Projector identities for a valence-bond solid on a graph of six sites and six bonds

H is a sum over bonds i–j of polynomials in x = Sᵢ·Sⱼ (ħ = 1). Enclose its lowest eigenvalue E₀ for
  (a) spins 1, 1, 1, 5/2, 1, 3/2, with x² + 4x on 1–2, 1–3, 3–5; 2x² + 10x on 2–4, 4–5; 4x on 4–6
  (b) spins 1, 1, 1, 3/2, 1, 1/2, with x² + 3x on 1–2, 1–3, 3–5; 2x² + 6x on 2–4, 4–5; 4x on 4–6
  (c) spins 1, 1, 1, 2, 1, 1, with x² + 3x on 1–2, 1–3, 3–5; x² + 4x on 2–4, 4–5; x on 4–6
  (d) spins 1, 1, 1, 2, 1, 1, with x² + 5x on 1–2, 1–3, 3–5; x² + 3x on 2–4, 4–5; x on 4–6

(a) On a bond of total spin S, x = [S(S+1) − sᵢ(sᵢ+1) − sⱼ(sⱼ+1)]/2, which gives each term's whole spectrum:
bonds | S | x | term
1–2, 1–3, 3–5 | 0, 1, 2 | −2, −1, 1 | −4, −3, 5
2–4, 4–5 | 3/2, 5/2, 7/2 | −7/2, −1, 5/2 | −21/2, −8, 75/2
4–6 | 1, 2, 3, 4 | −21/4, −13/4, −1/4, 15/4 | −21, −13, −1, 15
The least values give E₀ ≥ 3·(−4) + 2·(−21/2) − 21 = −54.

Following Affleck, Kennedy, Lieb and Tasaki, split each spin s into 2s spins ½, put m singlets on each bond, and symmetrize each site. A bond then has S ≤ sᵢ + sⱼ − m. Expanding this state in coherent states shows that its ⟨x⟩ is (sᵢ + 1)(sⱼ + 1) times the mean of Ωᵢ·Ωⱼ for unit vectors with the weight Π(1 − Ωᵢ·Ωⱼ)ᵐ. On a bond in no loop, that mean is −m/(m + 2). On a loop of L single bonds it is (u + uᴸ⁻¹)/(1 + 3uᴸ), with u = −1/3. In the valence-bond state,
  1–2, 1–3, 3–5: m = 1 and S ≤ 1, so (x + 2)(x + 1) = x² + 3x + 2 vanishes and the term is −2 + x, with ⟨x⟩ = 2·2·(−13/40) = −13/10
  2–4, 4–5: m = 1 and S ≤ 5/2, so (2x + 7)(x + 1) = 2x² + 9x + 7 vanishes and the term is −7 + x, with ⟨x⟩ = 2·(7/2)·(−13/40) = −91/40
  4–6: m = 3 and S ≤ 1, so x = −21/4 and the term is −21
This gives ⟨H⟩ = 3·(−33/10) + 2·(−371/40) − 21 = −49.45.

Hence −54 ≤ E₀ ≤ −49.45, a gap of 22% of the combined range of the leftover multiples of x (21). Numerically (uncertified) E₀ ≈ −49.5879, so the lower bound has 97% of the slack.

(b) The spectra are
bonds | S | x | term
1–2, 1–3, 3–5 | 0, 1, 2 | −2, −1, 1 | −2, −2, 4
2–4, 4–5 | 1/2, 3/2, 5/2 | −5/2, −1, 3/2 | −5/2, −4, 27/2
4–6 | 1, 2 | −5/4, 3/4 | −5, 3
The least values give E₀ ≥ 3·(−2) + 2·(−4) − 5 = −19.

In the valence-bond state,
  1–2, 1–3, 3–5: m = 1 and S ≤ 1, so (x + 2)(x + 1) = x² + 3x + 2 vanishes and the term is −2
  2–4, 4–5: m = 1 and S ≤ 3/2, so (2x + 5)(x + 1) = 2x² + 7x + 5 vanishes and the term is −5 − x, with ⟨x⟩ = 2·(5/2)·(−13/40) = −13/8
  4–6: m = 1 and S ≤ 1, so x = −5/4 and the term is −5
This gives ⟨H⟩ = 3·(−2) + 2·(−27/8) − 5 = −71/4 = −17.75.

Hence −19 ≤ E₀ ≤ −17.75, a gap of 16% of the combined range of the leftover multiples of x (8). Numerically E₀ ≈ −17.8407, so the lower bound has 93% of the slack.

(c) The spectra are
bonds | S | x | term
1–2, 1–3, 3–5 | 0, 1, 2 | −2, −1, 1 | −2, −2, 4
2–4, 4–5 | 1, 2, 3 | −3, −1, 2 | −3, −3, 12
4–6 | 1, 2, 3 | −3, −1, 2 | −3, −1, 2
The least values give E₀ ≥ 3·(−2) + 2·(−3) − 3 = −15.

In the valence-bond state,
  1–2, 1–3, 3–5: m = 1 and S ≤ 1, so (x + 2)(x + 1) = x² + 3x + 2 vanishes and the term is −2
  2–4, 4–5: m = 1 and S ≤ 2, so (x + 3)(x + 1) = x² + 4x + 3 vanishes and the term is −3
  4–6: m = 2 and S ≤ 1, so x = −3 and the term is −3
This gives ⟨H⟩ = 3·(−2) + 2·(−3) − 3 = −15. The bounds meet, so E₀ = −15.

(d) The spectra are
bonds | S | x | term
1–2, 1–3, 3–5 | 0, 1, 2 | −2, −1, 1 | −6, −4, 6
2–4, 4–5 | 1, 2, 3 | −3, −1, 2 | 0, −2, 10
4–6 | 1, 2, 3 | −3, −1, 2 | −3, −1, 2
The least values give E₀ ≥ 3·(−6) + 2·(−2) − 3 = −25.

In the valence-bond state,
  1–2, 1–3, 3–5: m = 1 and S ≤ 1, so (x + 2)(x + 1) = x² + 3x + 2 vanishes and the term is −2 + 2x, with ⟨x⟩ = 2·2·(−13/40) = −13/10
  2–4, 4–5: m = 1 and S ≤ 2, so (x + 3)(x + 1) = x² + 4x + 3 vanishes and the term is −3 − x, with ⟨x⟩ = 2·3·(−13/40) = −39/20
  4–6: m = 2 and S ≤ 1, so x = −3 and the term is −3
This gives ⟨H⟩ = 3·(−23/5) + 2·(−21/20) − 3 = −189/10 = −18.9.

Hence −25 ≤ E₀ ≤ −18.9, a gap of 22% of the combined range of the leftover multiples of x (28). Numerically E₀ ≈ −19.3580, so the lower bound has 92% of the slack.